Raising a lower bound a few operators at a time: one C–C π bond and one lone pair of the molecule C=C(S)S with its H5–C1–C2–S3 dihedral at 80°

The molecule C₂H₄S₂ (SMILES C=C(S)S, with its heavy atoms numbered from the left), turned about its C1–C2 bond so that the dihedral H5–C1–C2–S3 is 80° (from 0°). Bond lengths in Å: C1–C2 1.33. We keep 4 electrons in 3 atom-centred combinations of RHF/6-31G orbitals, and freeze the other 44. They are 1 = p(C1), 2 = p(C2), 3 = p(S4).

Let a_p and b_p remove an up and a down electron from orbital p, and E_pq = a_p†a_q + b_p†b_q. Then H = Σ h_pq E_pq + ½ Σ (pq|rs) (E_pq E_rs − δ_qr E_ps) is defined by these rounded integrals, with h_pq = h_qp and (pq|rs) = (qp|rs) = (rs|pq). Any others are set to zero. That can drop small repulsion integrals, apart from their mean field, which we add to h. With that and the rounding, this H is only a model of the active space. Energies are in millihartree.
h11 = −1125, h22 = −1191, h33 = −1280, h12 = −99, h13 = 3, h23 = −96
(11|11) = 559, (11|22) = 325, (11|33) = 184, (22|22) = 608, (22|33) = 261, (33|33) = 473
(12|12) = 4, (23|23) = 3
(11|12) = −4, (11|13) = 5, (11|23) = −2, (22|12) = −11, (22|13) = 3, (22|23) = −4, (33|13) = 2

E₀ is the lowest energy of this finite-basis H for N↑ = 2 up and N↓ = 2 down electrons. Write u_p = a_p†a_p and d_p = b_p†b_p for the occupations. ⟨H⟩ is linear in the moments, the expectation values of normal-ordered products, which make up the reduced density matrices (RDMs). As H is real, we can take the state to be real, so that a product and its adjoint have the same moment. We also average every state over exchanging up and down, so that ⟨d1⟩ = ⟨u1⟩ and so on. Minimizing ⟨H⟩ over all values of the moments that meet a chosen set of necessary conditions is a semidefinite program, and gives a lower bound (the variational 2-RDM method, or bootstrap).

The N-representability conditions that we impose are:
- Sum rules: ⟨(N↑ − 2)X⟩ = ⟨(N↓ − 2)X⟩ = 0, where X is 1, a_p†a_q or b_p†b_q.
- Box bounds: a product of occupations has a moment between 0 and 1, and any other moment is within ±0.5.
- ⟨A†A⟩ ≥ 0 for each single operator A that is a product of one or two creators or annihilators.
- The square O†O has ⟨O†O⟩ ≥ 0 for every real combination O of the operators in a chosen basis, so that their moment matrix ⟨A†B⟩ is positive semidefinite. It has a block for each way of changing N↑ and N↓, up to exchanging them: a†a (with b†b and 1), a†b, aa, ba, a†a†, a†b†, a and a†. Complete blocks give the P (pair), Q (hole pair) and G (particle–hole) conditions. With only two holes, Q alone would already be exact.

This H is small enough to diagonalize, so we do that first. To make a trial state, we take the main kets of the exact lowest state, and optimize and round their amplitudes. This trial state, which we don't normalize, gives an upper bound. In its kets, pq creates the singlet pair a_p†b_q† + a_q†b_p†, and pp creates a_p†b_p†.
ψ = 200|12 33⟩ + 169|11 33⟩ + 84|22 33⟩ + 57|11 23⟩ − 54|13 22⟩ + 11|11 22⟩
Its energy is U ≈ −3351.438, and its correlation energy, counted from the determinant of its most occupied natural orbitals, is 27. The orbitals hold 1.22, 0.88 and 1.90 electrons. By the gap we mean U minus the lower bound, and by a gain or loss a rise or fall of the lower bound. We also solve with complete blocks beforehand, and use that bound and E₀ to judge our progress and decide when to stop.

We start with an empty basis. The bound is then −3669.

At each step we look for single operators or small groups that would rule out the current minimizer, and shortlist them, mainly by cheap estimates that use ψ. We try each candidate by solving again, and keep the one that raises the bound most per operator. Those that we show or work through are picked afterwards: the winner, and a sample that favours large gains and violations. Choices are made before rounding, and ties or very near ties are broken arbitrarily. Gains, losses and computed bounds follow from the rounded gaps, so a very small gain or loss shows as zero. Moments, matrix entries, weights and other diagnostics are each rounded from unrounded values, so they can disagree in the last digits, or show as zero when small. Numbers are computed in floating point unless they are called proved. Proved bounds are rounded outwards, and the windows between them come from the printed numbers, as do percentages. By the minimizer we mean the optimal moments, taken near their analytic centre if they aren't unique.

The dual solution is a certificate: it writes ⟨H⟩ as the bound plus nonnegative terms, such as weighted squares. A term's slack is its value in ψ, so the slacks add up to the gap and show where the bound, or ψ, falls short. In a tight certificate, an operator's square can therefore have a large weight only if the operator nearly annihilates ψ. A certificate's split into squares isn't unique, so squares that we quote in different places can come from different splits. In tables, O combines the new operators, and perhaps some already in the basis, so that its square has a negative average at the minimizer.

Step 1. The gap is 318. We try 22 candidates, and show 6.
Terms with most slack, taking at most one from each block: 196(0.5 − ⟨a2†a3⟩) has 66; 196(0.5 − ⟨u1a2†a3⟩) has 66.
The off-diagonal moments that lower the minimizer's energy most, relative to ψ, are ⟨a2†a3⟩ = 0.5 (0.16 in ψ; coefficient −384 in ⟨H⟩, counting every term with this moment), ⟨a1†a2⟩ = 0.5 (0.42 in ψ; coefficient −396 in ⟨H⟩) and ⟨d2a1†a2⟩ = 0.5 (0.16 in ψ; coefficient −44 in ⟨H⟩).
add | O | ⟨O†O⟩ | in ψ | gain
u1, a3†a2, b3†b2 | a3†a2 + b3†b2 − 0.7 u1 | −2.2 | 0.11 | 166
a2†a1, a3†a1 | a3†a1 + 0.6 a2†a1 | −0.42 | 0.054 | 166
a1†b2, a2†b2 | a1†b2 + 0.6 a2†b2 | −0.42 | 0.013 | 22
a2a1, a3a1 | a2a1 − 0.6 a3a1 | −0.42 | 0.054 | 166
a2†b3†, a3†b2†, a3†b3† | a2†b3† + a3†b2† + a3†b3† | −3.0 | 0.08 | 7
a2†, a3† | a3† + 0.6 a2† | −0.42 | 0.054 | 166
We keep a2†a1 and a3†a1. The operator a2†a1 + 3.4 a3†a1 puts an electron into the combination of orbitals φ2 + 3.4φ3 (where φ_p is orbital p), which already holds 1.00 up electrons. So its square averages to only 0.010 in ψ, against 0.56 for a2†a1 alone. The new certificate has a2†a1 in the square of a3†a1 + 0.34 a2†a1, with weight 608.

Step 2. The gap is 151.8. We try 22 candidates, and show 9.
Terms with most slack: the square of a2†b2† with weight 115 has 26; the square of a1†b1† with weight 330 has 18; 198(0.5 − ⟨a1†a2⟩) has 16.
Off the diagonal, the energy is lowered most by ⟨a1†a2⟩ = 0.5 (0.42 in ψ; coefficient −396 in ⟨H⟩), ⟨d2a1†a2⟩ = 0.5 (0.16 in ψ; coefficient −44 in ⟨H⟩) and ⟨d1a1†a3⟩ = −0.5 (−0.09 in ψ; coefficient 20 in ⟨H⟩).
The minimizer has ⟨a1†a3⟩ = −0.5 (−0.13 in ψ; coefficient 12 in ⟨H⟩), ⟨u1⟩ = 0.56 and ⟨u3⟩ = 0.94. For O = a3† − 0.7 a1†,
⟨O†O⟩ = [1 − ⟨u3⟩] + 0.49[1 − ⟨u1⟩] + 1.4⟨a1†a3⟩ = 0.06 + 0.22 − 0.70 = −0.42, against 0.060 in ψ.
Adding a1† and a3† would constrain ⟨a1†a3⟩, whose box-bound term has slack 7. They gain 14.1.
Other candidates:
add | O | ⟨O†O⟩ | in ψ | gain
1 | a3†a1 + 0.4 | −0.18 | 0.11 | 13.0
u2 | a3†a1 + 0.7 u2 | −0.40 | 0.084 | 13.5
u3 | a3†a1 + 0.4 u3 | −0.19 | 0.10 | 13.1
a1†b2, a2†b2 | a1†b2 + 0.6 a2†b2 | −0.42 | 0.013 | 20.7
a3†b1, a3†b2, a3†b3 | a3†b2 − a3†b3 − 0.9 a3†b1 | −3.0 | 0.03 | 15.1
b1a2, b2a2 | b2a2 − 0.6 b1a2 | −0.42 | 0.045 | 19.4
a2†b3†, a3†b3† | a2†b3† + a3†b3† | −1.3 | 0.02 | 5.3
a3†b2†, a3†b3† | a3†b2† + a3†b3† | −1.3 | 0.02 | 5.3
We keep u2, which counts the up electrons in p(C2).

Step 3. The gap is 138.3. We try 22 candidates, and show 12.
(a) The minimizer has ⟨d3a1†a2⟩ = 0 (0.40 in ψ; coefficient 0 in ⟨H⟩), ⟨u1⟩ = 0.57, ⟨u2⟩ = 0.5, ⟨u3⟩ = 0.93, ⟨u1d3⟩ = 0.5, ⟨u2d3⟩ = 0.5 and ⟨a1†a2⟩ = 0.5. For O = a3†b1† + 0.9 a3†b2†,
⟨O†O⟩ = [1 − ⟨u1⟩ − ⟨u3⟩ + ⟨u1d3⟩] + 0.81[1 − ⟨u2⟩ − ⟨u3⟩ + ⟨u2d3⟩] + 1.8[⟨d3a1†a2⟩ − ⟨a1†a2⟩] = 0.00 + 0.06 − 0.90 = −0.84, against less than 0.001 in ψ.
Adding a3†b1† and a3†b2† would constrain ⟨a1†a2⟩, whose box-bound term has slack 11. They gain 8.0.
(b) The minimizer has ⟨d2a1†a3⟩ = −0.37 (−0.04 in ψ; coefficient 12 in ⟨H⟩) and ⟨u1u3⟩ = 0.5. For O = a3†a1 + 0.6 d2,
⟨O†O⟩ = [⟨u1⟩ − ⟨u1u3⟩] + 0.36⟨u2⟩ + 1.2⟨d2a1†a3⟩ = 0.07 + 0.18 − 0.44 = −0.19, against 0.16 in ψ.
Adding d2 would constrain ⟨d2a1†a2⟩ and ⟨u2d2⟩, whose box-bound terms have slack 15 + 2 = 17. It gains 22.2.
Gains from other candidates: a1†a3 → 10.9; a2†a3 → 10.9; b1†b2 → 9.3; b2†b1 → 8.0; b3†b2 → 4.0; d3 → 10.6; a1†b2 and a2†b2 → 20.7; a3†b1, a3†b2 and a3†b3 → 15.9; b1a2 and b2a2 → 19.4; a2†b3†, a3†b2† and a3†b3† → 8.1.
We keep d2, which counts the down electrons in p(C2).

Step 4. The gap is 116.1. We try 22 candidates, and show 9.
The minimizer has ⟨d2a2†a3⟩ = 0.5 (0.09 in ψ; coefficient −16 in ⟨H⟩). For A = u2, B = a2†a3, C = a2†a1 and D = d2,
⟨A†A⟩ = ⟨u2⟩ = 0.5
⟨A†B⟩ = ⟨a2†a3⟩ = 0.18, ⟨B†B⟩ = ⟨u3⟩ − ⟨u2u3⟩ = 0.5
⟨A†C⟩ = ⟨a1†a2⟩ = 0.50, ⟨B†C⟩ = ⟨a1†a3⟩ − ⟨u2a1†a3⟩ = 0, ⟨C†C⟩ = ⟨u1⟩ − ⟨u1u2⟩ = 0.5
⟨A†D⟩ = ⟨u2d2⟩ = 0, ⟨B†D⟩ = ⟨d2a2†a3⟩ = 0.5, ⟨C†D⟩ = ⟨d2a1†a2⟩ = 0.06, ⟨D†D⟩ = ⟨u2⟩ = 0.5
So O = A − B − 0.9C + 0.9D has ⟨O†O⟩ = −0.45, against 0.50 in ψ.
Adding a2†a3 gains 15.9.
Other candidates:
add | O | ⟨O†O⟩ | in ψ | gain
a1†a3 | u2 − 0.9 a2†a1 + 0.4 a1†a3 | −0.067 | 0.10 | 10.6
a3†a2 | a3†a2 − 0.7 d2 | −0.39 | 0.14 | 5.3
d1 | a3†a1 + 0.6 d1 | −0.33 | 0.16 | 3.8
b2†b1 | a2†a1 − 0.7 u2 + 0.7 b2†b1 | −0.46 | 0.75 | 4.7
b3†b2 | b3†b2 − 0.7 u2 | −0.39 | 0.14 | 4.0
b1a1, b2a1, b1a2 | b1a1 − 0.8 b2a1 − 0.8 b1a2 | −1.5 | 0.22 | 16.1
a2†b1†, a2†b2† | a2†b2† + 0.6 a2†b1† | −0.37 | 0.019 | 22.9
a2†b3†, a3†b2†, a3†b3† | a3†b3† + 0.9 a2†b3† + 0.9 a3†b2† | −3.2 | 0.07 | 8.1
We keep a2†a3, which moves an electron from p(S4) to p(C2). The new certificate has a2†a3 in the square of u2 − 0.94 a2†a1 − 0.31 a2†a3 + 0.11 d2 + …, with weight 212, and its cross terms with a2†a3 supply −129 of the coefficient −384 of ⟨a2†a3⟩ in ⟨H⟩.

Step 5. The gap is 100.2. We try 22 candidates, and show 8.
Off the diagonal, the energy is lowered most by ⟨a1†a2⟩ = 0.48 (0.42 in ψ; coefficient −396 in ⟨H⟩), ⟨d1a1†a3⟩ = −0.5 (−0.09 in ψ; coefficient 20 in ⟨H⟩) and ⟨a1†b2†b1a2⟩ = −0.5 (0.31 in ψ; coefficient 8 in ⟨H⟩).
The minimizer has ⟨a1†b1†b2a2⟩ = −0.5 (0.11 in ψ; coefficient 8 in ⟨H⟩), ⟨u1⟩ = 0.53, ⟨u2⟩ = 0.5, ⟨u1u2⟩ = 0.03, ⟨a1†a2⟩ = 0.48 and ⟨d2a1†a2⟩ = −0.02. For O = a2†a1 − 0.7 u2 + 0.7 b1†b2,
⟨O†O⟩ = [⟨u1⟩ − ⟨u1u2⟩] + 0.49⟨u2⟩ + 0.49[⟨u2⟩ − ⟨u1u2⟩] − 1.4⟨a1†a2⟩ + 1.4⟨a1†b1†b2a2⟩ − 0.98⟨d2a1†a2⟩ = 0.50 + 0.25 + 0.23 − 0.67 − 0.70 + 0.02 = −0.37, against 0.38 in ψ.
Adding b1†b2 gains 2.8.
Other candidates:
add | O | ⟨O†O⟩ | in ψ | gain
u1 | d2 − 0.8 u1 + 0.8 u2 − 0.7 a2†a1 − 0.5 a2†a3 | −0.069 | 0.27 | 1.4
a3†a2 | a3†a2 − 0.4 d2 | −0.089 | 0.048 | 0.7
d1 | a3†a1 + 0.6 d1 | −0.38 | 0.16 | 7.7
d3 | a2†a3 + d3 − 0.9 d2 − 0.8 u2 | −1.1 | 0.82 | 9.4
a1†b1, a2†b1 | a2†b1 + 0.7 a1†b1 | −0.44 | 0.009 | 14.4
a1†b1†, a1†b3† | a1†b1† + a1†b3† | −0.76 | 0.15 | 4.6
a2†b3†, a3†b2†, a3†b3† | a3†b3† + 0.9 a2†b3† + 0.9 a3†b2† | −3.0 | 0.07 | 5.3
We keep d3, which counts the down electrons in p(S4). The new certificate has d3 in the square of u2 − 0.75 a2†a1 + 0.4 a3†a1 − 0.1 d3 + …, with weight 151.

If a square averages to −v at the minimizer, forcing it up to zero should raise the bound by about kv²/2, where k is its stiffness. A new operator often gains more than that, since it allows other squares too. One extra solve gives the stiffness of every square: 1/k = gᵀ(∇²Φ)⁻¹g, where g is the gradient of that average with respect to the independent moments, and Φ = −μ Σ log det is the interior-point solver's barrier, summed over the blocks and scalar inequalities, at the central path's point with μ = gap/200. These estimates can be a poor guide, so we leave them out at steps where box bounds account for much of the gap, and out of a step's table, or its set of worked examples, if that has an estimate far above the gap.

Step 6. The gap is 90.8. We try 22 candidates, and show 7.
Terms with most slack: the square of a2†b2† with weight 132 has 30; the square of u2 − 0.89 a2†a1 − 0.27 a2†a3 + 0.06 d2 + … with weight 245 has 21; the square of a1†b1† with weight 332 has 18.
(a) The minimizer has ⟨a1†b2†b1a2⟩ = −0.5 (0.31 in ψ; coefficient 8 in ⟨H⟩), ⟨a1†b1†b2a2⟩ = −0.5 (0.11 in ψ; coefficient 8 in ⟨H⟩), ⟨u1⟩ = 0.54, ⟨u2⟩ = 0.5 and ⟨u1u2⟩ = 0.04. For O = a1†a2 + 0.7 b1†b2 + 0.7 b2†b1,
⟨O†O⟩ = 1.49[⟨u2⟩ − ⟨u1u2⟩] + 0.49[⟨u1⟩ − ⟨u1u2⟩] + 1.4⟨a1†b2†b1a2⟩ + 1.4⟨a1†b1†b2a2⟩ = 0.69 + 0.25 − 0.70 − 0.70 = −0.46, against 1.4 in ψ.
Adding a1†a2, b1†b2 and b2†b1 would give the enlarged matrix the lowest eigenvalue −1.0, whose eigenvector's square has stiffness 110, which suggests a gain of 55. They gain 23.5, and separately they gain 10.5, 15.8 and 4.0.
(b) The minimizer has ⟨d1a1†a2⟩ = 0.48 (0.29 in ψ; coefficient −16 in ⟨H⟩) and ⟨a1†a2⟩ = 0.48. For O = b1†b2 − 0.9 d1 + 0.8 a1†a2 + 0.8 a2†a1,
⟨O†O⟩ = 1.64[⟨u2⟩ − ⟨u1u2⟩] + 0.81⟨u1⟩ + 0.64[⟨u1⟩ − ⟨u1u2⟩] − 1.8⟨a1†a2⟩ + 1.6⟨a1†b2†b1a2⟩ + 1.6⟨a1†b1†b2a2⟩ − 2.88⟨d1a1†a2⟩ = 1.51 (diagonal) − 3.85 (cross terms) = −2.34, against 0.59 in ψ.
Adding a1†a2, d1 and b1†b2 would give eigenvalue −0.94 and stiffness 140, so we expect 62. They gain 58.4, and separately they gain 10.5, 0.1 and 15.8.
Gains from other candidates: a1†a2 and b2†b1 → 20.0; a1†a3 → 0.1; b1†b2 → 15.8; b2†b1 → 4.0; a1†b1, a1†b2 and a2†b1 → 41.9.
We keep a1†a2, d1 and b1†b2.

Step 7. The gap is 32.4. We try 22 candidates, and show 9.
Terms with most slack: the square of u2 − 0.62 a2†a1 − 0.51 d1 + 0.4 a1†a2 + … with weight 358 has 12; the square of a1†b1† with weight 127 has 7; 6.0(0.5 + ⟨a2†b3†b2a3⟩) has 3.2.
Off the diagonal, the energy is lowered most by ⟨a2†a3⟩ = 0.21 (0.16 in ψ; coefficient −384 in ⟨H⟩), ⟨d2a1†a2⟩ = 0.26 (0.16 in ψ; coefficient −44 in ⟨H⟩) and ⟨a2†b3†b2a3⟩ = −0.5 (0.03 in ψ; coefficient 6 in ⟨H⟩).
add | lowest eigenvector of the enlarged matrix | eigenvalue −v | eigenvector's square in ψ | k | kv²/2 | gain
u1 | 0.6 u1 − 0.4 d3 − 0.4 a2†a3 + 0.3 d1 + … | −0.086 | 0.092 | 1900 | 7.0 | 15.5
u1, a3†a2, b3†b2 | 0.7 b3†b2 + 0.5 a3†a2 + 0.3 a2†a3 − 0.3 u1 + … | −0.89 | 0.058 | 110 | 44 | 24.4
a3†a2 | 0.7 a3†a2 − 0.6 d1 + 0.2 b1†b2 + 0.1 u2 + … | −0.25 | 0.094 | 10 | 0.3 | 13.9
a3†a2, b3†b2 | 0.7 b3†b2 + 0.5 a3†a2 + 0.3 a2†a3 − 0.3 d1 + … | −0.78 | 0.094 | 55 | 17 | 20.7
u3 | 0.6 u3 − 0.5 d1 + 0.4 a2†a3 − 0.3 b1†b2 + … | −0.061 | 0.14 | 900 | 1.7 | 15.5
b3†b1 | 0.6 b3†b1 + 0.4 u2 − 0.4 a2†a1 + 0.3 d2 + … | −0.10 | 0.080 | 4.3 | <0.1 | 3.2
b3†b2 | 0.7 b3†b2 + 0.5 a2†a3 − 0.3 d1 − 0.2 a2†a1 + … | −0.48 | 0.16 | 32 | 3.7 | 6.2
a1†b1†, a1†b2† | 0.9 a1†b1† + 0.4 a1†b2† | −0.10 | 0.001 | 4500 | 23 | 15.9
a2†b3†, a3†b2† | 0.7 a2†b3† + 0.7 a3†b2† | −0.47 | 0.051 | 230 | 25 | 2.8
We keep u1, which counts the up electrons in p(C1). The operator u1 − 1.2 a1†a2 takes an electron from the antibonding combination of p(C1) and p(C2), φ1 − 1.2φ2, which holds only 0.10 up electrons. So its square averages to only 0.17 in ψ, against 0.61 for u1 alone. The new certificate has u1 in the square of u1 − 0.57 d2 − 0.51 a1†a2 + 0.5 a2†a1 + …, with weight 247, and its cross terms with u1 supply −250 of the coefficient −396 of ⟨a1†a2⟩ in ⟨H⟩.

Step 8. The gap is 16.90. We try 22 candidates, and show 8.
Off the diagonal, the energy is lowered most by ⟨a2†a3⟩ = 0.187 (0.164 in ψ; coefficient −384 in ⟨H⟩), ⟨a2†b3†b2a3⟩ = −0.5 (0.03 in ψ; coefficient 6 in ⟨H⟩) and ⟨a2†b2†b3a3⟩ = −0.5 (0.01 in ψ; coefficient 6 in ⟨H⟩).
add | O | ⟨O†O⟩ | in ψ | gain
a1†a3 | b1†b2 − 0.9 a1†a3 − 0.8 a2†a3 − 0.5 d1 | −0.17 | 0.21 | 0.13
a3†a2, b2†b3, b3†b2 | a3†a2 + 0.8 b3†b2 + 0.4 b2†b3 | −1.0 | 0.22 | 9.06
a3†a2, b3†b2 | a3†a2 + b3†b2 | −0.88 | 0.15 | 8.89
b3†b2 | b3†b2 + 0.6 a2†a3 | −0.33 | 0.27 | 5.68
a1†b2, a2†b2 | a1†b2 + 0.5 a2†b2 | −0.078 | 0.0071 | 5.07
b2a2, b3a3 | b2a2 + 0.5 b3a3 | −0.22 | 0.34 | 1.55
a2†b2†, a3†b1†, a3†b3† | a3†b3† + 0.9 a2†b2† − 0.5 a3†b1† | −1.0 | 0.14 | 5.21
a2†b3†, a3†b2† | a2†b3† + a3†b2† | −0.93 | 0.10 | 2.79
We keep b3†b2, which moves an electron from p(C2) to p(S4). To see why b3†b2 and d1 go together, note that b3†b2|13 22⟩ = −d1|12 33⟩. These kets have amplitudes −54 and 200 in ψ, so they cancel in b3†b2 − 0.27 d1. Its square averages to 0.0047 in ψ, against 0.049 for b3†b2 alone. The new certificate has b3†b2 in the square of b3†b2 + 0.17 d2 − 0.12 d1 − 0.1 d3 + …, with weight 469, and its cross terms with b3†b2 supply −94 of the coefficient −384 of ⟨a2†a3⟩ in ⟨H⟩.

Step 9. The gap is 11.22. We try 22 candidates, and show 12.
Terms with most slack: the square of u2 − 0.56 a2†a1 − 0.48 d1 + 0.43 a1†a2 + … with weight 304 has 6.6; 6.0(0.5 + ⟨a2†b3†b2a3⟩) has 3.2.
(a) The minimizer has ⟨a2†b3†b2a3⟩ = −0.5 (0.03 in ψ; coefficient 6 in ⟨H⟩), ⟨u2⟩ = 0.42 and ⟨u2u3⟩ = 0.37. For O = a3†a2 + b3†b2,
⟨O†O⟩ = 2[⟨u2⟩ − ⟨u2u3⟩] + 2⟨a2†b3†b2a3⟩ = 0.10 − 1.00 = −0.90, against 0.15 in ψ.
Adding a3†a2 gains 3.21.
(b) The minimizer has ⟨u1d3⟩ = 0.61, ⟨u2d3⟩ = 0.39, ⟨d3a1†a2⟩ = 0.37 and ⟨a1†b3†b2a3⟩ = −0.02. For O = b2a3 + 0.8 b3a2 − 0.4 b1a3,
⟨O†O⟩ = 1.64⟨u2d3⟩ + 0.16⟨u1d3⟩ + 1.6⟨a2†b3†b2a3⟩ − 0.8⟨d3a1†a2⟩ − 0.64⟨a1†b3†b2a3⟩ = 0.64 + 0.10 − 0.80 − 0.30 + 0.01 = −0.35, against 0.51 in ψ.
Adding b3a2, b1a3 and b2a3 gains 1.41.
(c) The minimizer has ⟨u2⟩ = 0.421 (0.439 in ψ), ⟨d2a1†a3⟩ = −0.049 (−0.040 in ψ; coefficient 12 in ⟨H⟩), ⟨u1d2⟩ = 0.379 (0.361 in ψ) and ⟨u2d3⟩ = 0.393. For O = a3†b2 − 0.9 a1†b2,
⟨O†O⟩ = [⟨u2⟩ − ⟨u2d3⟩] + 0.81[⟨u2⟩ − ⟨u1d2⟩] + 1.8⟨d2a1†a3⟩ = 0.028 + 0.034 − 0.088 = −0.026, against 0.015 in ψ.
Adding a1†b2 and a3†b2 gains 0.97.
Gains from other candidates: a1†a3 → 0.47; b2†b3 → 3.36; a1†b2, a2†b2 and a3†b3 → 6.61; a2†b2, a2†b3 and a3†b3 → 2.94; a2†b2 and a3†b3 → 2.16; b3a2 and b2a3 → 0.64; a1†b1† and a1†b2† → 5.71; a1†b1† and a2†b1† → 5.71; a2†b3† and a3†b2† → 2.84.
We keep b2†b3, which moves an electron from p(S4) to p(C2). The new certificate has b2†b3 in the square of u1 − 0.88 d3 + 0.42 d1 − 0.29 b2†b3 + …, with weight 75.

Step 10. The gap is 7.86. We try 22 candidates, and show 8.
Terms with most slack: the square of u2 − 0.51 d1 − 0.48 a2†a1 + 0.36 a1†a2 + … with weight 416 has 6.6.
(a) The minimizer has ⟨a1†b2†b1a3⟩ = 0 (−0.08 in ψ; coefficient 0 in ⟨H⟩). For A = b3†b1, B = a2†a1, C = u2 and D = d2,
⟨A†A⟩ = ⟨u1⟩ − ⟨u1u3⟩ = 0.054
⟨A†B⟩ = ⟨a1†b2†b1a3⟩ = 0, ⟨B†B⟩ = ⟨u1⟩ − ⟨u1u2⟩ = 0.579
⟨A†C⟩ = ⟨d2a1†a3⟩ = −0.049, ⟨B†C⟩ = ⟨a1†a2⟩ = 0.395, ⟨C†C⟩ = ⟨u2⟩ = 0.421
⟨A†D⟩ = ⟨u2a1†a3⟩ = −0.127, ⟨B†D⟩ = ⟨d2a1†a2⟩ = 0.170, ⟨C†D⟩ = ⟨u2d2⟩ = 0.071, ⟨D†D⟩ = ⟨u2⟩ = 0.421
So O = A − 0.4B + 0.4C + 0.4D has ⟨O†O⟩ = −0.018, against 0.060 in ψ.
Adding b3†b1 would give eigenvalue −0.050 and stiffness 1.0, so we expect less than 0.01. It gains 0.00. The new minimizer satisfies this square mainly by moving ⟨a1†b2†b1a3⟩ from 0 to −0.090.
(b) The minimizer has ⟨u1⟩ = 0.633 (0.610 in ψ), ⟨d1a1†a2⟩ = 0.245 (0.29 in ψ; coefficient −16 in ⟨H⟩), ⟨u2⟩ = 0.42, ⟨u1d1⟩ = 0.281, ⟨u1d2⟩ = 0.38 and ⟨a1†a2⟩ = 0.395. For O = a1†b1† + 0.4 a1†b2†,
⟨O†O⟩ = [1 − 2⟨u1⟩ + ⟨u1d1⟩] + 0.16[1 − ⟨u1⟩ − ⟨u2⟩ + ⟨u1d2⟩] + 0.8[⟨d1a1†a2⟩ − ⟨a1†a2⟩] = 0.015 + 0.052 − 0.120 = −0.053, against 0.0001 in ψ.
Adding a1†b1† and a1†b2† would give eigenvalue −0.046 and stiffness 7000, so we expect 7.4. They gain 5.69.
Gains from other candidates: b2†b1 → 1.20; a1†b2, a2†b1 and a2†b2 → 5.17; b1a1, b1a2 and b2a2 → 1.64; a1†b1†, a1†b2† and a2†b2† → 6.71; a1†b1† and a1†b3† → 1.78; a1†b1†, a2†b1† and a2†b2† → 6.71.
We keep a1†b1† and a1†b2†. Note that a1†b1†|22 33⟩ = −a1†b2†|12 33⟩. These kets have amplitudes 84 and 200 in ψ, so they cancel in a1†b1† + 0.42 a1†b2†. Its square averages to 0 in ψ, against 0.055 for a1†b1† alone. The new certificate has a1†b2† in the square of a1†b1† + 0.41 a1†b2†, with weight 188, and its cross terms with a1†b2† supply −153 of the coefficient −396 of ⟨a1†a2⟩ in ⟨H⟩.

Step 11. The gap is 2.167. We try 22 candidates.
Slack in each block or other part of the certificate, leaving out any that rounds to zero: single operators 0.42, a†a 1.74, a†b† 0.01.
Off the diagonal, the energy is lowered most by ⟨a2†a3⟩ = 0.170 (0.164 in ψ; coefficient −384 in ⟨H⟩), ⟨a1†b1†b2a2⟩ = 0.02 (0.11 in ψ; coefficient 8 in ⟨H⟩), ⟨a1†b2†b1a2⟩ = 0.28 (0.31 in ψ; coefficient 8 in ⟨H⟩) and ⟨d2a1†a3⟩ = −0.049 (−0.040 in ψ; coefficient 12 in ⟨H⟩).
As a check, we then solve for each operator not yet in block a†a, with these gains: the constant → 0.000; a1†a3 → 0.472; a3†a2 → 0.054; u3 → 0.000; b1†b3 → 0.134; b2†b1 → 0.412; b3†b1 → 0.053.
And for each not yet in block a†b†: a1†b3† → 0.011; a2†b1† → 0.496; a2†b2† → 1.017; a2†b3† → 0.503; a3†b1† → 0.000; a3†b2† → 0.659; a3†b3† → 0.196.
The best of these is also the best of our candidates. We keep a2†b2†, which puts a pair into p(C2). The operator a2†b2† + 1.2 a1†b2† puts an electron into the bonding combination of p(C2) and p(C1), φ2 + 1.2φ1, which already holds 0.95 up electrons. So its square averages to only 0.039 in ψ, against 0.22 for a2†b2† alone. The new certificate has a2†b2† in the square of a1†b2† + 0.92 a2†b2† + 0.55 a1†b1†, with weight 105, and its cross terms with a2†b2† supply −193 of the coefficient −396 of ⟨a1†a2⟩ in ⟨H⟩.

Step 12. The gap is 1.150. We try 22 candidates, and show 6.
Slack by part: single operators 0.37, a†a 0.77, a†b† 0.01.
add | eigenvector | −v | in ψ | k | kv²/2 | gain
a1†a3 | 0.6 b1†b2 − 0.5 a1†a3 − 0.3 a2†a3 − 0.3 b3†b2 + … | −0.034 | 0.021 | 0.15 | <0.001 | 0.418
b1†b3 | 0.6 a1†a2 − 0.5 b1†b3 − 0.4 u1 − 0.3 d1 + … | −0.033 | 0.022 | 0.13 | <0.001 | 0.316
a1†b1, a2†b2, a3†b2 | 0.7 a3†b2 + 0.5 a2†b2 + 0.4 a1†b1 | −0.040 | 0.011 | 0.12 | <0.001 | 0.000
b1a1, b2a1, b3a1 | 0.7 b1a1 − 0.6 b2a1 + 0.2 b3a1 | −0.0029 | 0.0010 | 63000 | 0.26 | 0.160
a3†b1† | 0.6 a3†b1† − 0.5 a2†b2† − 0.5 a1†b2† − 0.2 a1†b1† | −0.049 | 0.0027 | 0.12 | <0.001 | 0.030
a3†b3† | 0.7 a3†b3† + 0.5 a1†b2† + 0.4 a1†b1† + 0.3 a2†b2† | −0.019 | 0.0001 | 0.11 | <0.001 | 0.342
We keep a1†a3, which moves an electron from p(S4) to p(C1). The operator a1†a3 + 0.8 a2†a3 puts an electron into the bonding combination of p(C1) and p(C2), φ1 + 0.8φ2, which already holds 0.95 up electrons. So its square averages to only 0.078 in ψ, against 0.39 for a1†a3 alone. The new certificate has a1†a3 in the square of a1†a2 − 0.86 u1 + 0.74 u2 − 0.28 a1†a3 − 0.19 a2†a3 + …, with weight 107, and its cross terms with a1†a3 supply −60 of the coefficient −384 of ⟨a2†a3⟩ in ⟨H⟩.

With 16 operators added, the bound is −3352.170 and the gap is 0.732. We stop here to keep the program small.

To judge what completing one block would gain, we can add up kv²/2 over the negative eigenvectors that it would have at the last minimizer:
block | lowest eigenvalue | Σ kv²/2 | gain
a†a | −0.024 | 0.013 | 0.181
a†b | −0.022 | <0.001 | 0.590
aa | 0.0006 | 0 | 0.000
ba | −0.0048 | <0.001 | 0.109
a†a† | 0 | 0 | 0.000
a†b† | −0.024 | <0.001 | 0.730
Completing every block, which gives all of P, Q and G, would leave a gap of 0.002. Adding the T1 and T2 conditions as well, ⟨O†O + OO†⟩ ≥ 0 for every cubic O, would leave 0.002.

For a proof in whole numbers, we take the conditions that we chose, and leave out operators or split blocks wherever that loses little. We then search for whole numbers near their sum-of-squares certificate for 20⟨H⟩, by lattice reduction and simulated annealing. Each Gram matrix Z below is given by its lower triangle. It is positive semidefinite, since in Gaussian elimination every pivot is positive, and so Σ Z_AB ⟨A†B⟩ ≥ 0.

b3†b2: 8561
d2: 2429 2638
d3: −2509 −2343 2631
a1†a2: −139 248 731 2075
u2: 623 1550 −844 1532 2055
u1: 39 −429 −566 −1850 −1357 1774
d1: −330 315 −875 −1348 −695 1130 1090
b1†b2: −45 1099 −968 80 742 −165 288 643
a2†a1: −107 −753 270 −938 −1086 879 437 −380 620
b2†b3: −702 −960 1042 277 −369 −190 −392 −448 139 432
a3†a1: 85 60 169 461 323 −424 −312 0 −177 66 202
a1†a3: −66 −65 −214 −576 −400 522 387 0 250 −85 −132 164
a2†a3: 60 −301 113 −404 −489 357 184 −170 267 60 −85 105 123
Pivots: 8561, 1949, 530, 397, 4.6, 0.22, 0.88, 0.04, 2.2, 0.05, 0.90, 0.69, 0.04

a1†b1†: 3652
a1†b2†: 1917 1076
a2†b2†: 460 324 156
Pivots: 3652, 70, 0.36

Single squares, with |O|² = O†O: 6236|a3†b3†|²
Sum rules: (N↑ − 2)(−27962 + 1808 u1 + 2146 a1†a2 + 838 a1†a3 + 16454 u2 − 936 a2†a3 + 7668 u3 + 5268 d1 − 2002 b1†b2 + 250 b1†b3 + 8904 d2 − 226 b2†b3 + 3224 d3)
Subtract the averages of all these from 20⟨H⟩. For example, these coefficients of 20⟨H⟩ split as follows:
⟨a1†a2⟩: −7920 = −5296 (a†a) − 4482 (a†b†) + 1858 (sum rules)
⟨a1†a3⟩: 240 = 1578 (a†a) − 1338 (sum rules)
⟨a2†a3⟩: −7680 = −9068 (a†a) + 1388 (sum rules)
⟨u1a2†a3⟩: −160 = 776 (a†a) − 936 (sum rules)
⟨d1a1†a2⟩: −320 = −2152 (a†a) + 3834 (a†b†) − 2002 (sum rules)
⟨d1a1†a3⟩: 400 = 150 (a†a) + 250 (sum rules)
⟨u2a1†a3⟩: 240 = −598 (a†a) + 838 (sum rules)
⟨a1†b2†b1a2⟩: 160 = 160 (a†a)
⟨d2a1†a2⟩: −880 = 474 (a†a) + 648 (a†b†) − 2002 (sum rules)
⟨d2a2†a3⟩: −320 = −94 (a†a) − 226 (sum rules)
Every moment cancels, and the remainder is −67044.
So E₀ ≥ −67044/20. The computed bound was −3352.170, so this shorter proof gives up 0.030.

With the trial state, we have proved −3352.200 ≤ E₀ ≤ −3351.437, a window of 0.763, or 2.8% of ψ's correlation energy. Our earlier diagonalization gave E₀ ≈ −3351.439, so the lower bound is off by 0.761 and the upper by 0.002.